Binary alloy on the triangular lattice, with V₁, V₃ and W

The infinite triangular lattice consists of the integer points (x, y), with metric R² = x² + xy + y². Each site has an occupation n = 0 or 1, and H = Σ V nᵢnⱼ + Σ W nᵢnⱼnₖ, counting each pair once, with couplings labelled by symmetry class. A solute atom has n = 1, and a host atom n = 0. W acts on every image of the equilateral triangle (0,0), (1,0), (0,1) (2 per site).

class | R² | example | pairs per site
1 | 1 | (0,0) to (1,0) | 3
3 | 4 | (0,0) to (2,0) | 3

Bound the least energy per site E₀ at each concentration θ from 0 to 1, for (V₁, V₃, W) = (3, 3, 1), (8, −2, 3), (5, −3, −1), (8, −1, −2), (8, −1, 1), (20, 4, −11) and (−8, 7, −1).

With spatial averages θ = ⟨n⟩, P = ⟨nᵢnⱼ⟩ and T = ⟨nᵢnⱼnₖ⟩, the energy per site is E = 3V₁P₁ + 3V₃P₃ + 2WT. An inequality that holds in every state of a small cluster can be averaged over all the cluster's symmetry images. That makes it a linear constraint on these moments in any configuration, periodic or not. Below, a, b, c, … are the values on a cluster's sites, in order, and brackets give the classes of their pairs. Coexisting domains of two structures attain the chord between their points (θ, E). Kanamori's method proves a chord to be E₀ by writing E minus the chord as a sum of nonnegative terms.

For (3, 3, 1), E = 9P₁ + 9P₃ + 2T. A search of periodic cells suggests these structures, with moments (θ, P₁, P₃, T):
I: the pure host; (0, 0, 0, 0); E = 0
II: solute atoms only where x − y ≡ 0 mod 3 (3-site √3×√3 cell); (1/3, 0, 0, 0); E = 0
III: host atoms only where x − y ≡ 0 mod 3 (3-site √3×√3 cell); (2/3, 1/3, 1/3, 0); E = 6
IV: the pure solute; (1, 1, 1, 1); E = 20

Chord I–II is exact, as E = 9P₁ + 9P₃ + 2T ≥ 0.
On the equilateral triangle a (0,0), b (2,0), c (0,2) [all pairs in class 3], the integer N = a+b+c has ⟨N⟩ = 3θ and ⟨N²⟩ = 3θ + 6P₃, so (N−1)(N−2) ≥ 0 gives L₁ = 1 − 3θ + 3P₃ ≥ 0.
On the equilateral triangle a (0,0), b (1,0), c (0,1) [all pairs in class 1], (a+b+c−1)(a+b+c−2) ≥ 0 gives L₂ = 1 − 3θ + 3P₁ ≥ 0.
Chord II–III is exact, as E − (18θ − 6) = 3L₁ + 3L₂ + 2T ≥ 0.
On (0,0), (2,0) [in class 3], L₃ = ⟨(1−a)(1−b)⟩ = 1 − 2θ + P₃ ≥ 0.
On (0,0), (1,0) [in class 1], L₄ = ⟨(1−a)(1−b)⟩ = 1 − 2θ + P₁ ≥ 0.
On (0,0), (1,0), (0,1) [all pairs in class 1; abc in T], ⟨a(1−b)(1−c) + b(1−a)(1−c) + c(1−a)(1−b)⟩ = 3θ − 6P₁ + 3T, so L₅ = θ − 2P₁ + T ≥ 0.
Chord III–IV is exact, as E − (42θ − 22) = 9L₃ + 13L₄ + 2L₅ ≥ 0.

The formation energies E − 20θ are −20/3 (II) and −22/3 (III). A linear program at fixed θ also bounds E₀, starting from the range that the one-site moment leaves each term alone (Fréchet's inequalities). At the θ of II and III these already give E₀ ≥ 0 and 6, which they attain. The L add nothing there.

For (8, −2, 3), E = 24P₁ − 6P₃ + 6T. The candidates are:
I: θ = 0, E = 0
V: solute atoms only at (0,0), with periods (2,0), (0,2) (4-site 2×2 cell); (1/4, 0, 1/4, 0); E = −3/2
VI: solute atoms only where y ≡ 0 mod 2 (2-site cell); (1/2, 1/6, 1/2, 0); E = 1
III: θ = 2/3, E = 6
VII: host atoms only at (0,0), with periods (2,0), (0,2) (4-site 2×2 cell); (3/4, 1/2, 3/4, 1/4); E = 9
IV: θ = 1, E = 24

On the sites of L₃, L₆ = ⟨b(1−a)⟩ = θ − P₃ ≥ 0.
Chord I–V is exact, as E + 6θ = 6L₆ + 24P₁ + 6T ≥ 0.
On a (0,0), b (1,0), c (2,0), d (0,1), e (1,1), add these lines, whose means follow the arrows:
  −2(b + d + e) → −6θ
  2(ad + bd + be + ce + de) + ab + bc → 12P₁
  −2ac → −2P₃
  −2(abd + bce + bde) → −6T
Over 2⁵ states the least sum is −2, so L₇ = 1 − 3θ + 6P₁ − P₃ − 3T ≥ 0.
Chord V–VI is exact, as E − (10θ − 4) = 2L₆ + 4L₇ + 18T ≥ 0.
On the sites of L₅, L₈ = ⟨(1−a)(1−b)(1−c)⟩ = 1 − 3θ + 3P₁ − T ≥ 0.
On the sites of L₇, add:
  2b + a + c → 4θ
  −(ab + bc) − 2(bd + be) → −6P₁
  −2ac → −2P₃
  2(abd + bce + bde) → 6T
Over 2⁵ states the least sum is 0, so L₉ = 2θ − 3P₁ − P₃ + 3T ≥ 0.
Chord VI–III is exact, as E − (30θ − 14) = 2L₂ + 12L₈ + 6L₉ ≥ 0.
Chord III–VII is exact, as E − (36θ − 18) = 6L₄ + 12L₈ + 6L₉ ≥ 0.
Chord VII–IV is exact, as E − (60θ − 36) = 36L₄ + 6L₅ + 6L₆ ≥ 0.
The formation energies E − 24θ are −15/2 (V), −11 (VI), −10 (III) and −9 (VII).

For (5, −3, −1), E = 15P₁ − 9P₃ − 2T. The candidates are:
I: θ = 0, E = 0
V: θ = 1/4, E = −9/4
VI: θ = 1/2, E = −2
VII: θ = 3/4, E = 1/4
IV: θ = 1, E = 4

On the sites of L₅, ⟨ab(1−c) + ac(1−b) + bc(1−a)⟩ = 3P₁ − 3T, so L₁₀ = P₁ − T ≥ 0.
Chord I–V is exact, as E + 9θ = 9L₆ + 2L₁₀ + 13P₁ ≥ 0.
Chord V–VI is exact, as E − (θ − 5/2) = (13/2)L₆ + (5/2)L₇ + (11/2)T ≥ 0.
Chord VI–VII is exact, as E − (9θ − 13/2) = (15/2)L₆ + (13/2)L₈ + (3/2)L₉ ≥ 0.
Chord VII–IV is exact, as E − (15θ − 11) = 9L₄ + 9L₆ + 2L₈ ≥ 0.
The formation energies E − 4θ are −13/4 (V), −4 (VI) and −11/4 (VII).

For (8, −1, −2), E = 24P₁ − 3P₃ − 4T. The candidates are:
I: θ = 0, E = 0
V: θ = 1/4, E = −3/4
II: θ = 1/3, E = 0
VI: θ = 1/2, E = 5/2
VII: θ = 3/4, E = 35/4
IV: θ = 1, E = 17

Chord I–V is exact, as E + 3θ = 3L₆ + 4L₁₀ + 20P₁ ≥ 0.
Chord V–II is exact, as E − (9θ − 3) = 3L₇ + 6P₁ + 5T ≥ 0.
Chord II–VI is exact, as E − (15θ − 5) = 2L₂ + 3L₇ + 5T ≥ 0.
Chord VI–VII is exact, as E − (25θ − 10) = L₆ + 10L₈ + 2L₉ ≥ 0.
Chord VII–IV is exact, as E − (33θ − 16) = 12L₄ + 3L₆ + 4L₈ ≥ 0.
The formation energies E − 17θ are −5 (V), −17/3 (II), −6 (VI) and −4 (VII).

For (8, −1, 1), E = 24P₁ − 3P₃ + 2T. The candidates are:
I: θ = 0, E = 0
V: θ = 1/4, E = −3/4
II: θ = 1/3, E = 0
VI: θ = 1/2, E = 5/2
III: θ = 2/3, E = 7
VII: θ = 3/4, E = 41/4
IV: θ = 1, E = 23

Chord I–V is exact, as E + 3θ = 3L₆ + 24P₁ + 2T ≥ 0.
Chord V–II is exact, as E − (9θ − 3) = 3L₇ + 6P₁ + 11T ≥ 0.
Chord II–VI is exact, as E − (15θ − 5) = 2L₂ + 3L₇ + 11T ≥ 0.
Chord VI–III is exact, as E − (27θ − 11) = 4L₂ + 7L₈ + 3L₉ ≥ 0.
Chord III–VII is exact, as E − (39θ − 19) = 12L₄ + 7L₈ + 3L₉ ≥ 0.
Chord VII–IV is exact, as E − (51θ − 28) = 28L₄ + 2L₅ + 3L₆ ≥ 0.
The formation energies E − 23θ are −13/2 (V), −23/3 (II), −9 (VI), −25/3 (III) and −7 (VII).

For (20, 4, −11), E = 60P₁ + 12P₃ − 22T. The candidates are:
I: θ = 0, E = 0
II: θ = 1/3, E = 0
VIII: host atoms only where x − y ≡ 0, 1 mod 6 (6-site cell); (2/3, 4/9, 1/3, 1/3); E = 70/3
IV: θ = 1, E = 50

Chord I–II is exact, as E = 22L₁₀ + 38P₁ + 12P₃ ≥ 0.
On a (0,0), b (1,0), c (2,0), d (0,1), e (1,1), f (0,2), add:
  −(a + c + f) → −3θ
  bd + be + de → 3P₁
  ac + af + cf → 3P₃
  −(abd + bce + bde + def) → −4T
Over 2⁶ states the least sum is −1, so L₁₁ = 1 − 3θ + 3P₁ + 3P₃ − 4T ≥ 0.
Chord II–VIII is exact, as E − (70θ − 70/3) = (10/3)L₁ + (58/3)L₈ + (2/3)L₁₁ ≥ 0.
Chord VIII–IV is exact, as E − (80θ − 30) = 10L₃ + (58/3)L₈ + (2/3)L₁₁ ≥ 0.
The formation energies E − 50θ are −50/3 (II) and −10 (VIII).

For (−8, 7, −1), E = −24P₁ + 21P₃ − 2T. The candidates are:
I: θ = 0, E = 0
IX: solute atoms only where 2x − 3y ≡ 0, 1, 3, 5, 6, 8, 17 mod 19 (19-site √19×√19 cell); (7/19, 4/19, 1/19, 3/19); E = −81/19
X: solute atoms only where y ≡ 0, 1 mod 4 (4-site cell); (1/2, 1/3, 1/6, 1/4); E = −5
XI: host atoms only where 2x − 3y ≡ 0, 1, 3, 5, 6, 8, 17 mod 19 (19-site √19×√19 cell); (12/19, 9/19, 6/19, 7/19); E = −104/19
IV: θ = 1, E = −5

On (0,0), (1,0), (2,0) [ab, bc in class 1; ac in 3], (a−b+c)(a−b+c−1) ≥ 0 gives L₁₂ = θ − 2P₁ + P₃ ≥ 0.
On a (0,0), b (1,0), c (2,0), d (0,1), e (0,2), add:
  b + d → 2θ
  −(ab + ad + bc + bd + de) → −5P₁
  ac + ae + ce → 3P₃
  abd → T
Over 2⁵ states the least sum is 0, so L₁₃ = 2θ − 5P₁ + 3P₃ + T ≥ 0.
On the sites of L₁₁, add:
  bd + be + de → 3P₁
  ac + af + cf → 3P₃
  −(abd + bce + def) − 2bde → −5T
Over 2⁶ states the least sum is 0, so L₁₄ = 3P₁ + 3P₃ − 5T ≥ 0.
Chord I–IX is exact, as E + (81/7)θ = (9/7)L₁₂ + (36/7)L₁₃ + (10/7)L₁₄ ≥ 0.
On a (2,−1), b (0,0), c (1,0), d (2,0), e (3,0), f (0,1), g (2,1), k (−1,2), l (0,2), m (1,2), o (2,2), p (0,3), add:
  2(c + d + f + g + l + m) − (a + b + e + k + o + p) → 6θ
  −3(ac + ad + bc + bf + de + eg + fk + go + kl + lp + mo + mp) − 4(cd + cf + dg + fl + gm + lm) → −60P₁
  4(cm + dl + fg) + 3(af + ag + bd + bl + ce + ck + do + em + fp + gp + km + lo) → 48P₃
  ab + ae + bk + eo + kp + op − (cg + cl + df + dm + fm + gl) → 0, in a further class 2, with R² = 3
  2(acd + bcf + deg + fkl + gmo + lmp) → 12T
Over 2¹² states the least sum is −6, so L₁₅ = 1 + θ − 10P₁ + 8P₃ + 2T ≥ 0.
On a (2,−1), b (0,0), c (1,0), d (2,0), e (3,0), f (0,1), g (1,1), k (2,1), l (−1,2), m (0,2), o (1,2), p (2,2), r (0,3), add:
  4g → 4θ
  −(ac + ad + bc + bf + de + ek + fl + kp + lm + mr + op + or) → −12P₁
  2(co + dm + fk) + af + ak + bd + bm + ce + cl + dp + eo + fr + kr + lo + mp → 18P₃
  −2(cdg + cfg + dgk + fgm + gko + gmo) → −12T
Over 2¹³ states the least sum is −2, so L₁₆ = 1 + 2θ − 6P₁ + 9P₃ − 6T ≥ 0.
Chord IX–X is exact, as E − (−(28/5)θ − 11/5) = (13/5)L₁₂ + (7/5)L₁₅ + (4/5)L₁₆ ≥ 0.
On the sites of L₁₅, add:
  −3(a + b + e + k + o + p) → −18θ
  −(ac + ad + bc + bf + de + eg + fk + go + kl + lp + mo + mp) − 2(cd + cf + dg + fl + gm + lm) → −24P₁
  4(cm + dl + fg) + 3(af + ag + bd + bl + ce + ck + do + em + fp + gp + km + lo) → 48P₃
  ab + ae + bk + eo + kp + op − (cg + cl + df + dm + fm + gl) → 0, in class 2
  −2(acd + bcf + deg + fkl + gmo + lmp) → −12T
Over 2¹² states the least sum is −12, so L₁₇ = 2 − 3θ − 4P₁ + 8P₃ − 2T ≥ 0.
On the sites of L₁₆, add:
  8g + 2(c + d + f + k + m + o) → 20θ
  −(ac + ad + bc + bf + de + ek + fl + kp + lm + mr + op + or) − 2(cd + cf + dk + fm + ko + mo) − 4(cg + dg + fg + gk + gm + go) → −48P₁
  2(co + dm + fk) + af + ak + bd + bm + ce + cl + dp + eo + fr + kr + lo + mp → 18P₃
  2(cdg + cfg + dgk + fgm + gko + gmo) → 12T
Over 2¹³ states the least sum is 0, so L₁₈ = 10θ − 24P₁ + 9P₃ + 6T ≥ 0.
Chord X–XI is exact, as E − (−(18/5)θ − 16/5) = (32/5)L₁₂ + (8/5)L₁₇ + (1/5)L₁₈ ≥ 0.
On the sites of L₇, add:
  b + d + e → 3θ
  −(ab + ad + bc + bd + be + ce + de) → −7P₁
  ac → P₃
  abd + bce + bde → 3T
Over 2⁵ states the least sum is 0, so L₁₉ = 3θ − 7P₁ + P₃ + 3T ≥ 0.
On the sites of L₁₃, add:
  b + d − (a + c + e) → −θ
  −(bc + de) → −2P₁
  ac + ae + ce → 3P₃
  −abd → −T
Over 2⁵ states the least sum is −1, so L₂₀ = 1 − θ − 2P₁ + 3P₃ − T ≥ 0.
Chord XI–IV is exact, as E − ((9/7)θ − 44/7) = (5/7)L₁₂ + (10/7)L₁₉ + (44/7)L₂₀ ≥ 0.
The formation energies E + 5θ are −46/19 (IX), −5/2 (X) and −44/19 (XI).

The searches whose results were kept took 2 s.